Ground-state bootstrap of an anharmonic well in a magnetic field

A spinless particle of unit mass and charge moves in ℝ², with ħ = 1, in a uniform field B = 3 across the plane. H = ½(p − A)² + V, with A = ½B(−y, x) and
  V = −3(x² + y²) + (x² + y²)² + 0.5x²y² − 0.5x.
Bound the ground energy E₀ on both sides.

Bounds, including those on V and trial energies, are rounded outwards (lower ones down, upper ones up). Widths, growth factors and percentages come from the printed numbers, and keep two significant digits.

Expanded,
  H = 0.5p_x² + 0.5p_y² − 1.5xp_y + 1.5yp_x + x⁴ + 2.5x²y² + y⁴ − 1.875x² − 1.875y² − 0.5x.
Means are averaged over the symmetry y → −y with complex conjugation. The equations of motion are
  i[H, x] = p_x + 1.5y
  i[H, y] = p_y − 1.5x
  i[H, p_x] = 1.5p_y − 4x³ − 5xy² + 3.75x + 0.5
  i[H, p_y] = −1.5p_x − 5x²y − 4y³ + 3.75y
and stationarity gives
  O = y: ⟨p_y⟩ − 1.5⟨x⟩ = 0
  O = p_x: 1.5⟨p_y⟩ − 4⟨x³⟩ − 5⟨xy²⟩ + 3.75⟨x⟩ + 0.5 = 0
  O = xy: ⟨xp_y⟩ + ⟨yp_x⟩ − 1.5⟨x²⟩ + 1.5⟨y²⟩ = 0
  O = xp_x: ⟨p_x²⟩ + 1.5⟨xp_y⟩ + 1.5⟨yp_x⟩ − 4⟨x⁴⟩ − 5⟨x²y²⟩ + 3.75⟨x²⟩ + 0.5⟨x⟩ = 0
  O = yp_y: ⟨p_y²⟩ − 1.5⟨xp_y⟩ − 1.5⟨yp_x⟩ − 5⟨x²y²⟩ − 4⟨y⁴⟩ + 3.75⟨y²⟩ = 0
No operator lowers the ground energy, so ⟨O†[H, O]⟩ ≥ 0:
  O = x − iy: −⟨xp_y⟩ + ⟨yp_x⟩ + 1.5⟨x²⟩ + 1.5⟨y²⟩ + 1 ≥ 0
  O = p_x + ip_y: −1.5⟨p_x²⟩ − 1.5⟨p_y²⟩ + 4⟨x³p_y⟩ − 5⟨x²yp_x⟩ + 5⟨xy²p_y⟩ − 4⟨y³p_x⟩ − 3.75⟨xp_y⟩ + 3.75⟨yp_x⟩ − 0.5⟨p_y⟩ + 8.5⟨x²⟩ + 8.5⟨y²⟩ − 3.75 ≥ 0
  O = p_x − ip_y: 1.5⟨p_x²⟩ + 1.5⟨p_y²⟩ − 4⟨x³p_y⟩ + 5⟨x²yp_x⟩ − 5⟨xy²p_y⟩ + 4⟨y³p_x⟩ + 3.75⟨xp_y⟩ − 3.75⟨yp_x⟩ + 0.5⟨p_y⟩ + 8.5⟨x²⟩ + 8.5⟨y²⟩ − 3.75 ≥ 0
  O = p_x − ix: −⟨p_x²⟩ + 1.5⟨xp_y⟩ − 1.5⟨yp_x⟩ − 4⟨x⁴⟩ − 5⟨x²y²⟩ + 9.75⟨x²⟩ + 2.5⟨y²⟩ + 0.5⟨x⟩ − 1.375 ≥ 0
  O = p_y − iy: −⟨p_y²⟩ + 1.5⟨xp_y⟩ − 1.5⟨yp_x⟩ − 5⟨x²y²⟩ − 4⟨y⁴⟩ + 2.5⟨x²⟩ + 9.75⟨y²⟩ − 1.375 ≥ 0
Products of x and p are Weyl-ordered.

The lowest Landau level and V ≥ −2.873, which a sum of squares proves, give E₀ ≥ −1.373. With mixed moments, H equals −0.85 + v†Gv, where the positive pivots of G's Gaussian elimination show that it is a sum of squares:
  v = (p_y, ip_x, y², ixy, x², iy, x, 1), G = [0.5, −0.4799, 0, −0.116, 0, −0.7271, −0.75, 0; −0.4799, 0.5, 0.1897, 0, 0.1898, 0.75, 0.7226, −0.2863; 0, 0.1897, 1, −0.5416, 0.9975, 0.2518, 0.0009, −1.504; −0.116, 0, −0.5416, 0.505, −0.5418, −0.0009, 0.1669, 0.8166; 0, 0.1898, 0.9975, −0.5418, 1, 0.2519, 0, −1.503; −0.7271, 0.75, 0.2518, −0.0009, 0.2519, 1.133, 1.094, −0.3798; −0.75, 0.7226, 0.0009, 0.1669, 0, 1.094, 1.131, −0.0022; 0, −0.2863, −1.504, 0.8166, −1.503, −0.3798, −0.0022, 2.2997], pivots ≈ 0.50, 0.039, 0.086, 0.16, 0.0049, 0.0036, 0.0037, 0.036
So E₀ ≥ −0.85.

By themselves, squares O†O with O above weight 2 add nothing, since their leading terms can't cancel. They count in the rows that impose both ⟨O†O⟩ ≥ 0 and ⟨O†[H, O]⟩ ≥ 0. The weights are 1 for x and y and 2 for each momentum. The table has the least and greatest ⟨H⟩ that the constraints allow, for all O up to a weight, from exactly checked semidefinite duals. The width between them is relative to E₀ − min V ≈ 2.64.

constraints | free moments | lower | upper | width | seconds
squares only | 16 | −0.81 | none | — | 0.02
both, weight 2 | 13 | −0.81 | 0.64 | 0.55 | 0.02
both, weight 3 | 27 | −0.259 | 0.48 | 0.28 | 0.08
both, weight 4 | 43 | −0.23447 | −0.159 | 0.029 | 0.4
both, weight 5 | 70 | −0.23426699 | −0.2326 | 6.3×10⁻⁴ | 2
both, weight 6 | 99 | −0.23426619 | −0.23426559 | 2.3×10⁻⁷ | 10

A trial state with 46 oscillator states a mode gives E₀ ≤ −0.23426618. With constraints left out at weight 5, each bound's distance from the opposite end of the best interval, [−0.23426619, −0.23426618], grows by the factor in brackets:

restriction | lower | upper
momenta appear in no product | −0.36 (×1.6×10⁵) | 0.57 (×480)
no product of two momenta | −0.23443 (×200) | −0.138 (×58)
no O above weight 2 mixes variables | −0.258 (×29000) | 0.38 (×370)
⟨O†[H, O]⟩ ≥ 0 only to weight 4, stationarity kept | −0.23447 (×250) | −0.159 (×45)
⟨O†O⟩ only to weight 4 | −0.234290 (×29) | −0.220 (×8.6)

With ⟨H⟩ at most the trial state's energy, the constraints bound other means, beside uncertified values.

mean of | certified at weight 5 | an optimum with squares only
L = xp_y − yp_x | [1.31377, 1.31387] | 1.28
x² + y² | [1.31061, 1.31065] | 1.50
x | [0.83514, 0.83519] | 0.21
x² − y² | [0.50599, 0.50605] | −0.16
(x² + y²)² | [2.29739, 2.29749] | 2.29

The trial states (x + iy)ᵐ exp(−(x² + y²)/4v) have energies
  m = 0: 0.25/v − 3.75v + 8.5v² ≤ 0.443 at v = 0.34
  m = 1: 0.5/v − 1.5 − 7.5v + 25.5v² ≤ 0.185 at v = 0.28
  m = 2: 0.75/v − 3 − 11.25v + 51v² ≤ 0.363 at v = 0.24
At B = 0, weight 5 and a trial state put the ground energy in [−0.872683, −0.872665], so the diamagnetic shift is in [0.6383988, 0.6384169]. Keeping the zero-field state adds B²⟨x² + y²⟩/8 ≈ 1.368, which is 110% above the shift's upper bound. In other fields, at weight 5:

B | E₀ | ⟨xp_y − yp_x⟩
1.5 | [−0.66067, −0.66051] | [0.4438, 0.4444]
4.5 | [0.2999, 0.3026] | [2.2833, 2.2868]
6 | [0.8992, 0.9006] | [3.3357, 3.3376]